Energy bounds for the spin-1 Ising–XX chain with random bonds

An infinite chain has spins Sₙ of length 1 (ħ = 1). A bond of type A adds 0.75 SᶻₙSᶻₙ₊₁ to H, and one of type B adds SˣₙSˣₙ₊₁ + SʸₙSʸₙ₊₁. Each bond is independently A with probability 3/4. Bound the ground-state energy per site, e.

Bounds are rounded outwards (lower ones down, upper ones up). Gaps and percentages come from the printed numbers.

Share each term equally among the windows of three spins that hold it. H is the sum of the windows' operators, so e is at least the mean of their lowest levels.

bonds | frequency | operator | lowest level
AA | 9/16 | 0.375 Sᶻ₁Sᶻ₂ + 0.375 Sᶻ₂Sᶻ₃ | −0.75
AB | 3/16 | 0.375 Sᶻ₁Sᶻ₂ + 0.5 (Sˣ₂Sˣ₃ + Sʸ₂Sʸ₃) | −√41/8 ≈ −0.8004
BA | 3/16 | 0.5 (Sˣ₁Sˣ₂ + Sʸ₁Sʸ₂) + 0.375 Sᶻ₂Sᶻ₃ | −√41/8 ≈ −0.8004
BB | 1/16 | 0.5 (Sˣ₁Sˣ₂ + Sʸ₁Sʸ₂) + 0.5 (Sˣ₂Sˣ₃ + Sʸ₂Sʸ₃) | −√6/2 ≈ −1.2247

So e ≥ −0.7986.

On four spins equal shares give −0.7810. Shares may depend on the word, if they still add up along the chain. These optimized and rounded ones do better:

bonds | frequency | operator | lowest level
AAA | 27/64 | 0.75 Sᶻ₂Sᶻ₃ | −0.75
AAB | 9/64 | 0.6 Sᶻ₂Sᶻ₃ + 0.4 (Sˣ₃Sˣ₄ + Sʸ₃Sʸ₄) | −√17/5 ≈ −0.8246
ABA | 9/64 | 0.15 Sᶻ₁Sᶻ₂ + 0.2 (Sˣ₂Sˣ₃ + Sʸ₂Sʸ₃) + 0.15 Sᶻ₃Sᶻ₄ | −√17/10 ≈ −0.4123
ABB | 3/64 | 0.15 Sᶻ₁Sᶻ₂ + 0.35 (Sˣ₂Sˣ₃ + Sʸ₂Sʸ₃) + 0.25 (Sˣ₃Sˣ₄ + Sʸ₃Sʸ₄) | −0.7596
BAA | 9/64 | 0.4 (Sˣ₁Sˣ₂ + Sʸ₁Sʸ₂) + 0.6 Sᶻ₂Sᶻ₃ | −√17/5 ≈ −0.8246
BAB | 3/64 | 0.4 (Sˣ₁Sˣ₂ + Sʸ₁Sʸ₂) + 0.45 Sᶻ₂Sᶻ₃ + 0.4 (Sˣ₃Sˣ₄ + Sʸ₃Sʸ₄) | −1.1786
BBA | 3/64 | 0.25 (Sˣ₁Sˣ₂ + Sʸ₁Sʸ₂) + 0.35 (Sˣ₂Sˣ₃ + Sʸ₂Sʸ₃) + 0.15 Sᶻ₃Sᶻ₄ | −0.7596
BBB | 1/64 | 0.25 (Sˣ₁Sˣ₂ + Sʸ₁Sʸ₂) + 0.5 (Sˣ₂Sˣ₃ + Sʸ₂Sʸ₃) + 0.25 (Sˣ₃Sˣ₄ + Sʸ₃Sʸ₄) | −1.1764

So e ≥ −0.7512.

From above, cut the chain into blocks in symmetrized ground states, so that cut bonds average to zero. For example, open blocks have ground energies −0.750 for A, −1.414 for B, −2.250 for AAA, −2.351 for AAB, −2.062 for ABA, −2.684 for ABB, −2.879 for BAB and −3.575 for BBB. Cuts chosen from left to right, each after seeing the bonds of the longest allowed block and the next bond, give e ≤ −0.475 for blocks of up to 2 spins, −0.612 for 4, −0.654 for 6 and −0.675 for 8.

In the optimized lower bounds below, each window may pass to the next any operator on their common spins, which can beat the shares printed above. A gap is the distance to −0.675, as a fraction of |e| ≈ 0.675.

spins | words | equal shares | gap | optimized | gap | time
3 | 4 | −0.7986 | 18% | −0.784 | 16% | 0.3 s
4 | 8 | −0.7810 | 16% | −0.744 | 10% | 2 s

Hence −0.744 ≤ e ≤ −0.675. The lower bound comes from the optimized windows of four spins in this table, by a separate certificate that is not printed. As an uncertified estimate, a matrix-product state on a typical sample of 1500 bonds has −0.735 per site, which suggests that roughly 87% of this gap is the upper bound's.